A Landau-level droplet of ten spin-polarized fermions at L = 68 with Coulomb repulsion: bounds from smaller clusters

Ten spin-polarized fermions in the plane are restricted to one Landau level, with orbitals of angular momentum 0, 1, 2, … and total angular momentum L = 68, which leaves 984 states. A pair of relative angular momentum m (odd) has the energy V_m = (2m − 1)!!/(2m)!!, which is 1/r in the lowest level, scaled. Bound the least interaction energy E.

Bounds are rounded outwards (lower ones down, upper ones up), the certificate's constant down, and the first term of each S(x) up. Gaps come from the printed numbers.

The energy is Σ V_m n_m, where n_m ≥ 0 is the mean number of pairs with that m, so conditions on the n_m bound it from below. The m of the 45 pairs sum to 10/2 times the part of L that isn't in the centre of mass, so Σ m n_m ≤ 10·68/2 = 340, a mean m ≤ 68/9. The optimum, on the convex hull of V_m, is n₇ = 32.5 and n₉ = 12.5, with V₇ = 429/2048 and V₉ ≈ 0.1855, so E ≥ 32.5·(429/2048) + 12.5·0.1855 → 9.12.

The guiding-centre structure factor at wave number √x is a mean square. Averaged over directions, that says S(x) = 5 exp(x/2) + Σ n_m L_m(x) ≥ 0, with Laguerre's L_m. With the first term rounded up, that optimum has S(0.5) ≈ 6.43 + 32.5·(−0.518) + 12.5·(−0.453) ≈ −16.1. Imposing it at 19 points up to x = 5 gives 11.21, at n₁ ≈ 3.01, n₃ ≈ 18.54, n₉ ≈ 14.67 and n₁₇ ≈ 8.79 (rounded afterwards). The rounded certificate is V_m ≥ 0.4251 − 0.0179 m + 0.223 L_m(0.5) + 0.0392 L_m(1.5) for m = 1, 3, …, 67, so E ≥ 45·0.4251 − 0.0179·340 − 0.223·6.43 − 0.0392·10.59 ≥ 11.19. The unrounded certificate, which isn't printed, proves the stronger 11.21.

Clusters give another bound. Let e_k(M) be the least energy of k particles with angular momentum M. Any k of the ten have the same energy per pair as the whole, and a mean internal M ≤ 68(k − 1)/9, so the lower convex hull of e_k over all M ≤ 68 bounds that energy. Only M near the mean are listed, but the hull also takes in the others, bounded by diagonalization or by the hull for k − 1.
k = 3, mean M ≤ 136/9: for M = 11 to 20, e₃ ≥ 0.7785, 0.6986, 0.6986, 0.6823, 0.6234, 0.6234, 0.6117, 0.5682, 0.5682, 0.5597. The hull rests on M = 15 and 18, so E ≥ (45/3)·[(26/27)·0.6234 + (1/27)·0.5682] ≥ 9.32.
k = 4, mean M ≤ 68/3: for M = 18 to 27, e₄ ≥ 1.4733, 1.4733, 1.4423, 1.4038, 1.3289, 1.3289, 1.305, 1.2838, 1.219, 1.219. The hull rests on M = 22 and 26, so E ≥ (45/6)·[(5/6)·1.3289 + (1/6)·1.219] ≥ 9.82.

From above, the best single configuration, in the orbitals 0, 1, 4, 6, 7, 8, 9, 10, 11, 12, has n₁, n₃, …, n₁₅ ≈ 8.11, 7.97, 6.80, 5.14, 3.59, 3.03, 2.94, 2.58 and, from all its unrounded n_m, E ≤ 11.94. Diagonalization gives 6.95, 8.48, 7.10, 5.23, 3.95, 3.31, 2.80, 2.38 and E ≤ 11.66.
bound | largest matrix | E ≥ | gap/11.66 | time
pairs | 1 | 9.12 | 22% | –
pairs and S(x) | 1 | 11.21 | 3.9% | 50 ms
k = 3 | 33 | 9.32 | 20% | 20 ms
k = 4 | 249 | 9.82 | 16% | 0.1 s

For L = 65 to 70, the best of these methods, rerun at each L, put E in [11.48, 11.96], [11.39, 11.83], [11.30, 11.77], [11.21, 11.66], [11.12, 11.54], [11.03, 11.54].